Lowest level of an undecomino with free and hard walls

A B C ·
D E F G
H I J K

In the union of these 11 unit squares, a particle has the energy ∫|∇ψ|² + ∮αψ², so that ∂ψ/∂n + αψ = 0 on the boundary. Here α = ∞ (hard, ψ = 0) along the right of C; and α = 0 (free, or Neumann) on every other wall. Bound the lowest eigenvalue λ, in the continuum. How does λ respond to a change of one wall?

Bounds are rounded outwards (lower ones down, upper ones up). Gaps come from the printed bounds.

Along a straight run of squares, the energy per unit probability is at least the lowest level of an interval with the same length and end coefficients.

direction | runs | length | α at the ends | level ≥
along x | ABC | 3 | 0, ∞ | 0.2741
along x | DEFG, HIJK | 4 | 0, 0 | 0
along y | ADH, BEI, CFJ | 3 | 0, 0 | 0
along y | GK | 2 | 0, 0 | 0

No square's two runs are cheaper than D's, so slicing gives only λ ≥ 0.

From above, try a piecewise bilinear ψ with these corner values:

19 17 10  0  ·
19 17 12  0  8
20 18 14 11  9
20 19 16 13 12

Summed over A to K, ∫|∇ψ|² = (24 + 226 + 736 + 30 + 136 + 672 + 370 + 16 + 88 + 78 + 52)/6 = 1214/3 and ∫ψ² = (11676 + 7168 + 1456 + 12336 + 8440 + 3396 + 1924 + 13348 + 10144 + 6600 + 4582)/36 = 40535/18. So λ ≤ 7284/40535 ≤ 0.1797.

Hersch's method gives each shared edge its own number p, and adds p∫ψ² over that edge to the energy on one side and −p∫ψ² on the other, which changes nothing in total. Each square then separates into intervals with these Robin coefficients at their ends (α at walls), and λ is at least the lowest square's level. The table gives each interval's two coefficients and its ground state, with rounded constants and coordinates measured within the square, and adds up the exact levels, each rounded down.

square | x ends: ground state | y ends: ground state | level ≥
A | (0, 0.15): cos(0.378x) | (−0.05, 0): cosh(0.225(1−y)) | 0.1427 − 0.0509 = 0.0918
B | (−0.15, 0.49): cos(0.489x + 0.30) | (−0.14, 0): cosh(0.383(1−y)) | 0.2389 − 0.1468 = 0.0921
C | (−0.49, ∞): sin(1.18(1−x)) | (−0.92, 0): cosh(1.13(1−y)) | 1.3829 − 1.2837 = 0.0992
D | (0, 0.1): cos(0.311x) | (−0.05, 0.05): exp(−0.05y) | 0.0967 − 0.0025 = 0.0942
E | (−0.1, 0.2): cos(0.278x + 0.35) | (−0.11, 0.14): cos(0.120y + 0.74) | 0.0774 + 0.0144 = 0.0918
F | (−0.2, −0.22): cosh(0.660x − 0.31) | (−0.13, 0.92): cos(0.726y + 0.18) | −0.4353 + 0.5266 = 0.0913
G | (0.22, 0): cos(0.453(1−x)) | (−0.11, 0): cosh(0.338(1−y)) | 0.2047 − 0.1142 = 0.0905
H | (0, 0.05): cos(0.222x) | (0, 0.05): cos(0.222y) | 0.0491 + 0.0491 = 0.0982
I | (−0.05, 0.04): cosh(0.110(1−x) + 0.38) | (0, 0.11): cos(0.326y) | −0.0121 + 0.1060 = 0.0939
J | (−0.04, 0.01): cosh(0.175(1−x) + 0.057) | (0, 0.13): cos(0.353y) | −0.0308 + 0.1245 = 0.0937
K | (−0.01, 0): cosh(0.100(1−x)) | (0, 0.11): cos(0.326y) | −0.0101 + 0.1060 = 0.0959

Hence λ ≥ 0.0905, set by G. Subdividing tightens this. Each row below uses the optimal p on its grid for the lower bound, and Rayleigh–Ritz with piecewise biquadratic functions for the upper one. Graded parts grow as 1:3:5:… from both ends.

parts per side | numbers p | functions | lower | upper | gap/upper | time
1 | 15 | 56 | 0.0938 | 0.1533 | 39% | 9 ms
2 equal | 74 | 200 | 0.1077 | 0.1461 | 26% | 20 ms
4 graded | 324 | 752 | 0.1214 | 0.1389 | 13% | 40 ms
8 graded | 1352 | 2912 | 0.1285 | 0.1360 | 5.5% | 0.1 s
16 graded | 5520 | 11456 | 0.1317 | 0.1348 | 2.3% | 0.6 s

With a single wall changed, the same two methods give these enclosures of λ, for five of the six walls.

wall | α | lower | upper
left of ADH | 0 → ∞ | 0.377 | 0.389
top of ABC | 0 → ∞ | 0.2748 | 0.2816
top of G | 0 → ∞ | 0.1817 | 0.1821
right of GK | 0 → ∞ | 0.2092 | 0.2105
bottom of HIJK | 0 → ∞ | 0.5087 | 0.5112